Barta and Temple with polynomials for a Coulomb-plus-linear potential in a ball

(a) A particle in the unit ball, with ψ = 0 on the boundary, has H = −∇² + V with V = 2/r + 30r (ħ²/2m = 1). E₀ is its lowest energy. Enclose E₀.
(b) As in (a), with V = 3/r + 30r.
(c) As in (a), with V = 4/r + 30r.

Bounds are rounded outwards (lower ones down, upper ones up), the second level without V is rounded down, and energy variances are rounded up. Gaps and percentages come from the rounded numbers as printed.

(a) The ground state has no node, so work among radial states. Here ∇²ψ = ψ″ + 2ψ′/r, with weight r².

If ψ > 0 inside, Barta's inequality gives E₀ ≥ inf U, where U = Hψ/ψ.

For ψ = (1 − r)(1 − r/2) = 1 − 3r/2 + r²/2, Hψ = 5/r − 6 + 31r − 45r² + 15r³, and
  r(2 − r)(U − 79/3) = 10 − 164r/3 + 259r²/3 − 30r³ = (r − 2/5)²(187/3 − 30r) + 2/75 ≥ 0
so E₀ ≥ 79/3 > 26.33.

Without V the second level of this sector is 4π² > 39. As
  r(V − 46/3) = 2 − 46r/3 + 30r² = 30(r − 23/90)² + 11/270 ≥ 0
H's second level is E₁ ≥ 39 + 46/3 > 54 = ρ. If E₁ ≥ ρ, then (H − E₀)(H − ρ) ≥ 0, so a state of mean energy η < ρ and variance σ² gives Temple's bounds η − σ²/(ρ − η) ≤ E₀ ≤ η.

For ψ = 1 − 2r² + r³, (H − 30)ψ = 2/r − 18 + 14r + 62r² − 90r³ + 30r⁴. Averaging over the normalized measure, ⟨rⁿ⟩ = 3/(n + 3). Then
  ‖ψ‖² = ⟨1 − 4r² + 2r³ + 4r⁴ − 4r⁵ + r⁶⟩ = 1 − 12/5 + 1 + 12/7 − 3/2 + 1/3 = 31/210
  (ψ, (H − 30)ψ) = ⟨2/r − 18 + 10r + 100r² − 136r³ − 80r⁴ + 242r⁵ − 150r⁶ + 30r⁷⟩ = 3 − 18 + 15/2 + 60 − 68 − 240/7 + 363/4 − 50 + 9 = −1/28
  ‖(H − 30)ψ‖² = ⟨4/r² − 72/r + 380 − 256r − 2396r² + 5096r³ + 244r⁴ − 10320r⁵ + 11820r⁶ − 5400r⁷ + 900r⁸⟩ = 12 − 108 + 380 − 192 − 7188/5 + 2548 + 732/7 − 3870 + 3940 − 1620 + 2700/11 = 934/385
so η = 30 + (−1/28)/(31/210) = 1845/62 and σ² = (934/385)/(31/210) − (15/62)² < 16.4. Thus E₀ ≥ 1845/62 − 16.4/(54 − 1845/62) > 29.08.

So 29.08 ≤ E₀ ≤ 29.76, a gap of 6.7% of the kinetic energy (10.2). Numerically (uncertified) E₀ ≈ 29.415. On the same scale the lower bounds 26.33 and 29.08 miss it by 30% and 3.3%, and the upper by 3.4%.

(b) For ψ = (1 − r)(1 − r/2) = 1 − 3r/2 + r²/2, Hψ = 6/r − 15/2 + 63r/2 − 45r² + 15r³, and
  r(2 − r)(U − 57/2) = 12 − 60r + 177r²/2 − 30r³ = (r − 1/2)²(69/2 − 30r) + 24(r − 3/8)² ≥ 0
so E₀ ≥ 57/2 = 28.5.

As
  r(V − 75/4) = 3 − 75r/4 + 30r² = 30(r − 5/16)² + 9/128 ≥ 0
H's second level is E₁ ≥ 39 + 75/4 > 57 = ρ.

For ψ = 1 + r/2 − 3r² + 3r³/2, (H − 32)ψ = 2/r − 25/2 − 13r + 231r²/2 − 138r³ + 45r⁴. Averaging over the normalized measure, ⟨rⁿ⟩ = 3/(n + 3). Then
  ‖ψ‖² = ⟨1 + r − 23r²/4 + 21r⁴/2 − 9r⁵ + 9r⁶/4⟩ = 1 + 3/4 − 69/20 + 9/2 − 27/8 + 3/4 = 7/40
  (ψ, (H − 32)ψ) = ⟨2/r − 23/2 − 101r/4 + 299r²/2 − 60r³ − 390r⁴ + 2439r⁵/4 − 342r⁶ + 135r⁷/2⟩ = 3 − 23/2 − 303/16 + 897/10 − 30 − 1170/7 + 7317/32 − 114 + 81/4 = 29/1120
  ‖(H − 32)ψ‖² = ⟨4/r² − 50/r + 417/4 + 787r − 6541r²/2 + 627r³ + 63213r⁴/4 − 33048r⁵ + 29439r⁶ − 12420r⁷ + 2025r⁸⟩ = 12 − 75 + 417/4 + 2361/4 − 19623/10 + 627/2 + 189639/28 − 12393 + 9813 − 3726 + 6075/11 = 2763/1540
so η = 32 + (29/1120)/(7/40) = 6301/196 and σ² = (2763/1540)/(7/40) − (29/196)² < 10.3. Thus E₀ ≥ 6301/196 − 10.3/(57 − 6301/196) > 31.73.

So 31.73 ≤ E₀ ≤ 32.15, a gap of 4.2% of the kinetic energy (10.0). Numerically (uncertified) E₀ ≈ 31.995. On the same scale the lower bounds 28.50 and 31.73 miss it by 35% and 2.7%, and the upper by 1.6%.

(c) For ψ = (1 − r)(1 − r/2) = 1 − 3r/2 + r²/2, Hψ = 7/r − 9 + 32r − 45r² + 15r³, and
  r(2 − r)(U − 154/5) = 14 − 328r/5 + 454r²/5 − 30r³ = 30(r − 2/5)²(1 − r) + (184/5)(r − 1/2)² ≥ 0
so E₀ ≥ 154/5 = 30.8.

As
  r(V − 175/8) = 4 − 175r/8 + 30r² = 30(r − 35/96)² + 19/1536 ≥ 0
H's second level is E₁ ≥ 39 + 175/8 > 60 = ρ.

For ψ = 1 + r − 4r² + 2r³, (H − 35)ψ = 2/r − 7 − 45r + 178r² − 190r³ + 60r⁴. Averaging over the normalized measure, ⟨rⁿ⟩ = 3/(n + 3). Then
  ‖ψ‖² = ⟨1 + 2r − 7r² − 4r³ + 20r⁴ − 16r⁵ + 4r⁶⟩ = 1 + 3/2 − 21/5 − 2 + 60/7 − 6 + 4/3 = 43/210
  (ψ, (H − 35)ψ) = ⟨2/r − 5 − 60r + 165r² + 154r³ − 932r⁴ + 1176r⁵ − 620r⁶ + 120r⁷⟩ = 3 − 5 − 45 + 99 + 77 − 2796/7 + 441 − 620/3 + 36 = −2/21
  ‖(H − 35)ψ‖² = ⟨4/r² − 28/r − 131 + 1342r − 1227r² − 13120r³ + 47944r⁴ − 73040r⁵ + 57460r⁶ − 22800r⁷ + 3600r⁸⟩ = 12 − 42 − 131 + 2013/2 − 3681/5 − 6560 + 143832/7 − 27390 + 57460/3 − 6840 + 10800/11 = 4343/2310
so η = 35 + (−2/21)/(43/210) = 1485/43 and σ² = (4343/2310)/(43/210) − (20/43)² < 8.97. Thus E₀ ≥ 1485/43 − 8.97/(60 − 1485/43) > 34.18.

So 34.18 ≤ E₀ ≤ 34.54, a gap of 3.6% of the kinetic energy (10.0). Numerically (uncertified) E₀ ≈ 34.477. On the same scale the lower bounds 30.80 and 34.18 miss it by 37% and 3.0%, and the upper by 0.63%.